The ground-state spin of spins 3/2 on a chain of three edge-sharing tetrahedra

All 8 sites have spin s = 3/2. H = Σ J Sᵢ·Sⱼ over 16 bonds:
J = 4 on 1–2, 1–3, 1–4, 2–3, 2–4, 3–5, 3–6, 4–5, 4–6, 5–7, 5–8, 6–7, 6–8, 7–8
J = 1 on 3–4, 5–6
Without diagonalizing, which total spin from 0 to 12 has the least energy E(S)? M is the total Sᶻ.

Bounds are rounded outwards (lower ones down, upper ones up). Differences and the percentage come from the printed bounds.

Lieb–Mattis fails on the loop 1–2–3–1, with its 3 antiferromagnetic bonds. A best collinear state turns 3, 4, 7, 8 down and frustrates 1–2, 3–4, 5–6, 7–8, for an energy −130.5 + 2×22.5 = −85.5 and |M| = 0.

S(A) sums the spins on the sites A, and a ⊗ b → c gives the sizes of two spins and of their sum. In a coupled state Sᵢ acts as gᵢS(A) (projection theorem), with g = 1 at first. Joining A to B adds the energy K times the product S(A)·S(B), where K = Σ J gᵢgⱼ over the bonds between them:
  Align S(2,5,6) to 9/2: g = 1/3, inner bonds 1×2.25 = 2.25.
  Align S(3,4,8) to 9/2: g = 1/3, inner bonds 1×2.25 = 2.25.
  S(2,5,6) with S₇, 9/2 ⊗ 3/2 → 3: product (12 − 24.75 − 3.75)/2 = −8.25, K = 2×4×(1/3) = 8/3, energy −22; g scales by (24.75 − 8.25)/12 = 11/8 and −3/8.
  S₁ with S(2,5,6,7), 3/2 ⊗ 3 → 9/2: product (24.75 − 3.75 − 12)/2 = 4.5, K = 4×(11/24) = 11/6, energy 8.25; g scales by (3.75 + 4.5)/24.75 = 1/3 and 2/3.
  S(1,2,5,6,7) with S(3,4,8), 9/2 ⊗ 9/2 → 0: product (0 − 24.75 − 24.75)/2 = −24.75, K = 2×4×(1/3)×(1/3) + 8×4×(11/36)×(1/3) + 4×(−1/4)×(1/3) = 103/27, energy −1133/12.
So min E ≤ 2×2.25 − 22 + 8.25 − 1133/12 = −311/3, with S = 0. A matrix-product state certifies E(0) ≤ −104.71. Any sector with a lower bound above that is out.

Split H − 8M into solvable pieces, whose minima add up to a lower bound. M′ is a piece's own M:
  −3 S₃·S₄ is least at 3/2 ⊗ 3/2 → 3: 3×(−2.25) = −6.75; likewise S₅·S₆
  2 S(1,2,3,4)² − 8M′ is least at spin 1: 2×2 − 8×1 = −4; likewise S(5,6,7,8)²
  4 S(3,4)·S(5,6) is least at 3 ⊗ 3 → 0: 4×(−12) = −48
Bonds in several pieces get their full J: 4 − 3 = 1 on 3–4 (and bonds equivalent by symmetry). The pieces' fields total 8 on every site. Subtract the squares' s(s+1) terms, 60. The sum is −2×6.75 − 2×4 − 48 − 60 = −129.5, so at M = S, E(S) ≥ −129.5 + 8S. That reaches −104.71 at S ≈ 3.10, and excludes S ≥ 4.

A moment bound minimizes ⟨H⟩ requiring only ⟨O†O⟩ ≥ 0 for spin polynomials O of a given degree (at degree 3, scalars and vectors on connected sites), and that S² acts as S(S+1) in the moments used. Optimality adds two facts about a sector's lowest state: ⟨[H, Sᵢ·Sⱼ×Sₖ]⟩ = 0, and ⟨[O, [H, O]]⟩ ≥ 0 for O = Σ c Sᵢ·Sⱼ. Certified bounds on E(S) (costs are for S = 0), with a dash where one wasn't run:
S | multiplets | degree 1 (6 moments, <0.1 s) ≥ | degree 2 (53, <0.1 s) ≥ | + optimality (53, 0.1 s) ≥ | + degree 3 (216, 1 s) ≥ | trial ≤
0 | 364 | −142.51 | −105.29 | −105.28 | −105.19 | −104.71
1 | 1000 | −140.49 | −103.30 | −103.28 | −103.10 | −102.88
2 | 1400 | −136.36 | −99.24 | – | – | –
3 | 1505 | −129.91 | −92.85 | – | – | –
The spins not listed are already excluded.

Degree 1 removes none; degree 2 removes S = 1, 2 and 3. E(0) is enclosed to 0.48 (0.46% of 104.71). So the ground state has S = 0, as the collinear state suggests. The lowest level of another spin lies between −103.1 + 104.71 = 1.61 and −102.88 + 105.19 = 2.31 higher. In H − hM, no higher spin crosses before h = 1.61.

Uncertified, symmetrized ⟨Sᵢ·Sⱼ⟩ at S = 0 in the last relaxation (trial state in brackets), for one bond of each symmetry class: 1.15 (2.25) on 1–2, −2.48 (−2.75) on 1–3, 2.25 (2.25) on 3–4, −2.47 (−2.44) on 3–5.